Grand potential of free fermions on the trilayer square lattice with two types of bond at T = 1

The infinite trilayer square lattice has sites A, B and C in each cell (r₁,r₂). With a bare letter meaning cell 0, the bonds of type 1 are the translates of A–A(1,0), A–A(0,1), A–B, B–C, C–C(1,0) and C–C(0,1); those of type 2 are the translates of B–B(1,0) and B–B(0,1). Spinless fermions hop with the one-particle matrix h, whose elements are −1 on type 1 and −2 on type 2, with site energies 2 on A, C and 0 on B measured from the chemical potential. With Boltzmann's constant 1, bound W = 2/3 − T ln 2 − Ω, where Ω is the grand potential per site.

Bounds are rounded outwards (lower ones down, upper ones up), and the gaps between them come from the printed numbers.

Over h's eigenvalues ε, Ω = ⟨ε⟩/2 − T⟨ln 2cosh(ε/2T)⟩. So W is the mean of g(x) = ln cosh((1/2)√x) over the spectrum of x = h². As a sum of T ln(1 + x/ν²) over Matsubara frequencies ν, g has derivatives of alternating sign. The absolute entries of h map the site weights (1, 2, 1) to (8, 18, 8), at most 9 times as much, so x ≤ 81.

Summing the squares in a row of hᵏ gives the diagonal of h²ᵏ.
At A and C, h²: 2² + 5×1² = 9; h⁴: 9² + 4×4² + 4×3² + 5×2² + 5×1² = 206; h⁶: 36² + 34² + 4×25² + 4×14² + 4×12² + 4×8² + 4×7² + 4×6² + 5×4² + 8×3² + 4×1² = 7064; h⁸: 206² + 4×167² + 4×124² + 104² + 4×94² + 58² + 4×51² + 8×45² + 4×44² + 8×24² + 8×22² + 4×20² + 4×15² + 4×11² + 4×8² + 4×6² + 8×4² + 4×1² = 311364.
At B, h²: 4×2² + 2×1² = 18; h⁴: 18² + 4×8² + 4×4² + 8×3² + 2×2² = 724; h⁶: 4×82² + 2×34² + 8×24² + 8×14² + 12×8² + 8×7² + 4² = 36560; h⁸: 724² + 4×452² + 4×290² + 8×167² + 2×104² + 4×96² + 8×64² + 16×45² + 8×44² + 4×24² + 8×22² + 4×16² + 8×15² = 2049056.

For k = 0, 1, …, the moments mₖ = ⟨xᵏ⟩ begin 1, 12, 1136/3, 16896, 2671784/3, 51415632, 9404151872/3, 594107238656/3. The means of (81 − x)xᵏ begin 69, 1780/3, 13776, 1433944/3, 20722536, 3089846704/3.

A Gauss, Radau or Lobatto rule replaces the spectrum by a few weighted nodes with the same moments up to order K, fixing none, one or both ends of x's range as nodes. The others are the roots of a polynomial that is orthogonal under the weight which vanishes at those ends. The rule integrates a Hermite interpolant of g, whose remainder has one sign, so rules with a node at 0 give lower bounds and the others upper bounds.
K = 1: Lobatto gives (23/27) g(0) + (4/27) g(81), so W ≥ 0.563.
   Gauss gives g(12), so W ≤ 1.070.
K = 2: Radau gives (44/71) g(0) + (27/71) g(284/9), so W ≥ 0.805.
   Radau gives 0.953026 g(1780/207) + 0.046974 g(81) ≈ 0.78620 + 0.17883, so W ≤ 0.966.
K = 3: Lobatto gives 0.5364 g(0) + 0.44226 g(23.218) + 0.02138 g(81) ≈ 0 + 0.7625 + 0.0814, so W ≥ 0.843.
   Gauss, from the roots of 33x² − 1737x + 8348, gives 0.8414 g(5.350) + 0.15858 g(47.287) ≈ 0.4693 + 0.4355, so W ≤ 0.905.
K = 4: Radau, from the roots of 16696x² − 1206333x + 14558540, gives 0.4399 g(0) + 0.47783 g(15.31) + 0.082234 g(56.94) ≈ 0 + 0.613 + 0.253, so W ≥ 0.866.
   Radau, from the roots of 673312x² − 27907821x + 105552092, gives 0.7791 g(4.210) + 0.20954 g(37.239) + 0.01132 g(81) ≈ 0.3534 + 0.4946 + 0.0431, so W ≤ 0.892.

Gaps are relative to the last row's midpoint, W ≈ 0.878, and some odd K are skipped.
K | W ≥ | W ≤ | gap/W
5 | 0.871 | 0.883 | 1.4%
6 | 0.8755 | 0.8800 | 0.51%
7 | 0.8765 | 0.8786 | 0.24%
8 | 0.87722 | 0.87809 | 0.099%
10 | 0.87753 | 0.87772 | 0.022%
12 | 0.877603 | 0.877641 | 0.0043%
14 | 0.8776169 | 0.8776248 | 0.00090%
16 | 0.8776197 | 0.8776215 | 0.00021%
17 | 0.87762008 | 0.87762088 | 9.1×10⁻⁵%
These rules and 20 exact moments took 0.2 s. The high-temperature series begins 3/2 − 71/36 + 88/15 − 5677541/241920 ≈ −18.07, with growing terms. At K = 8, knowing only x ≤ 162 gives W ≤ 0.87832, and having no ceiling W ≤ 0.87851, which multiply the gap by 1.3 and 1.5.

Now reverse the hopping's sign on the C–C(1,0) bonds.
At A, h²: 2² + 5×1² = 9; h⁴: 9² + 4×4² + 4×3² + 5×2² + 5×1² = 206; h⁶: 36² + 34² + 4×25² + 4×14² + 4×12² + 4×8² + 4×7² + 4×6² + 3×4² + 8×3² + 2×2² + 4×1² = 7040.
At B, h²: 4×2² + 2×1² = 18; h⁴: 18² + 4×8² + 4×4² + 6×3² + 2×2² + 2×1² = 708; h⁶: 2×82² + 2×80² + 34² + 26² + 8×24² + 4×14² + 10×8² + 6×7² + 4×6² + 4² + 2×3² = 34584.
At C, h²: 2² + 5×1² = 9; h⁴: 9² + 4×4² + 2×3² + 5×2² + 7×1² = 190; h⁶: 36² + 26² + 2×25² + 2×21² + 4×12² + 2×8² + 2×7² + 8×6² + 3×4² + 10×3² + 2×2² + 4×1² = 5344.
The moments become 1, 12, 368, 15656, 783736, 129294976/3, …, first differing at m₂. With the same K for both models, it takes K = 7 to prove that this lowers Ω, by W ≥ 0.8802 against the old bound, W ≤ 0.8786.